Error bounds on the π population of C2 in pyrylium

Pyrylium, C₅H₅O⁺, is the planar ring O–CH–CH–CH–CH–CH, numbered 1 to 6 in that order. The ring atoms lie on a circle in the yz plane, with z pointing from its centre to O1 and numbers increasing from +z towards +y, and outside bonds are radial. Its bonds, and their symmetric copies, are O1–C2 = 1.32, C2–C3 = 1.38, C3–C4 = 1.40 and C–H = 1.09 Å. Ĥ is the Coulomb Hamiltonian of 6 π electrons (36 more are frozen) in 6 orbitals: π₁² π₂² π₃² of Hartree–Fock (RHF) in cc-pVDZ, and the 3 virtual π combinations closest to the STO-3G space. Its rounded integrals define a finite-basis problem, not the continuum one. Energies are in mEh, with totals counted from E(RHF) = −266.866 Eh. The Fock levels are π₁ −881 (66% on O1), π₂ −646 (35% on C4), π₃ −579 (26% each on C2 and C6), π₄ −86 (37% on C4), π₅ 7 (26% each on C3 and C5) and π₆ 197 (27% on C4). Percentages are uncertified weights of orbitals on atoms and, below, of vectors in excitations i → a of the RHF determinant (only the largest are listed).

ψ is the lowest of 95 ¹A₁ states (in C₂v), and A is the π population of C2, the number of electrons in its atomic orbital, averaged over its C₂v images. Operators are projected on these states. Atomic orbitals are the valence STO-3G functions, projected on the active orbitals and Löwdin-orthogonalized. Enclose ⟨A⟩ in ψ from the means E, a and standard deviations σ, Δ of Ĥ, A in trial states φ: configuration interaction truncated by excitation rank. A sharp floor under the second level may be used. Bounds are rounded outwards. Widths are taken from the printed bounds; other table entries, intermediate steps and diagnostics use unrounded values.

As an exception, ratios quoted in the text come from the printed numbers. Bounds on sin θ and the margin after ± are rounded up, and the worst-case cos θ down.

The one-electron matrix of A has the rounded eigenvalues 0 (×4), 0.5 (×2). Filling the unrounded ones from either end with 3 pairs gives A₋ = 0 ≤ A ≤ A₊ = 2. Shell by shell, RHF gives 2×0.1381 (π₁) + 2×0.0137 (π₂) + 2×0.2579 (π₃) ≈ 0.819. The determinant's Δ² = 2×0.250² (π₃ → π₅) + 2×0.177² (π₁ → π₄) + 2×0.129² (π₁ → π₆) + 2×0.0558² (π₂ → π₄) + 2×0.0407² (π₂ → π₆) ≈ 0.480², and its σ² = 224² is 14% π₃² → π₅², 12% π₂ π₃ → π₄ π₅ and 10% π₂ π₃ → π₅ π₆. The second ¹A₁ level (61% π₂ → π₄), rounded down, is β = 240. A verified Cholesky factorization of Ĥ − β plus a rank-one term proves that only ψ lies below it (this step needs the whole matrix, and is not timed below).

Write ψ = φ cos θ + χ sin θ, with χ ⊥ φ. Any admixture of levels above β adds to the spread of φ's energy, so (Temple, Eckart) tan θ ≤ σ/(β − E), which for CISD is 65.28/(240 + 57.0): at worst, sin θ = 0.2147 and cos θ = 0.9766. If B ⪰ 0 has mean b in φ, Cauchy–Schwarz gives ⟨B⟩ ≥ ⟨ψ|B|φ⟩²/b ≥ (b cos θ − Δ sin θ)²/b for a positive bracket (Weinhold). Here a = 0.856 and Δ = 0.4263. For B = A the bracket is 0.856×0.9766 − 0.4263×0.2147 = 0.744, so ⟨A⟩ ≥ 0.744²/0.856 ≈ 0.64. For B = 2 − A the bracket is 1.144×0.9766 − 0.4263×0.2147 = 1.026, so ⟨A⟩ ≤ 2 − 1.026²/1.144 ≈ 1.08. Without Δ, the bound a ± (A₊ − A₋) sin θ = 0.856 ± 0.430 is 2.0 times as wide.

The same steps for each trial state, with the milliseconds taken to find it, give:
φ | dimension | ms | E | σ | a | Δ | sin θ ≤ | lower | upper
RHF | 1 | <0.1 | 0.0 | 224 | 0.819 | 0.480 | 0.683 | 0.08 | 1.76
CISD | 31 | 0.2 | −57.0 | 65.3 | 0.856 | 0.426 | 0.215 | 0.64 | 1.08
CISDT | 64 | 0.3 | −57.9 | 56.6 | 0.859 | 0.426 | 0.187 | 0.67 | 1.05
CISDTQ | 89 | 0.4 | −59.8 | 7.11 | 0.860 | 0.422 | 0.0238 | 0.839 | 0.881
CISDTQ5 | 94 | 0.4 | −59.8 | 5.78 | 0.860 | 0.422 | 0.0193 | 0.843 | 0.877

The RHF value, 0.8194, is first excluded by CISDTQ, and CISDTQ5 proves that correlation in this space raises ⟨A⟩ by 0.023 to 0.058. The width at CISDTQ5 is 84% of 0.0406, the distance from RHF's 0.8194 to the uncertified true 0.8600.

Diagonalization (uncertified) gives E₀ = −59.83 and ⟨A⟩ = 0.8600, and locates the slack. For some of the trial states, the table compares the bound on sin θ that an exact E₀ would allow with the true value, and then shows what the error χ is made of and how much it changes ⟨A⟩:
φ | E − E₀ | Eckart's √((E − E₀)/(β − E₀)) | true sin θ | χ | cosine of χ and (A − a)φ | linear term, sin 2θ ⟨χ, Aφ⟩ | ⟨A⟩ − a
CISD | 2.9 | 0.098 | 0.048 | 49% quadruples | 0.099 | 0.0041 | 0.0043
CISDT | 1.9 | 0.080 | 0.036 | 90% quadruples | 0.039 | 0.0012 | 0.0014
CISDTQ | 0.020 | 0.0082 | 0.0029 | 49% 5-fold excitations | 0.028 | 6.9×10⁻⁵ | 6.9×10⁻⁵
CISDTQ5 | 0.012 | 0.0063 | 0.0020 | 98% 6-fold excitations | 0.0027 | 4.6×10⁻⁶ | 5.9×10⁻⁶

At CISDT, the bound on sin θ is 5.2 times the truth: it allows for an error only 300 above E₀, while the root-mean-square excitation is 1580. For CISDT, (A − a)φ is 93% singles and χ mainly quadruples, and taking the two as parallel overstates the linear term 26-fold.

With CISDTQ5's sin θ ≤ 0.0193, the same quantity at some other places (* averaged over equivalent places) is bounded too:
place | range | RHF | a | Δ | lower | upper
O1 | [0, 2] | 1.604 | 1.548 | 0.540 | 1.526 | 1.569
C3* | [0, 2] | 1.021 | 0.986 | 0.439 | 0.969 | 1.004
C4 | [0, 2] | 0.714 | 0.759 | 0.605 | 0.735 | 0.784

This proves the order C4 < C2 < C3 < O1.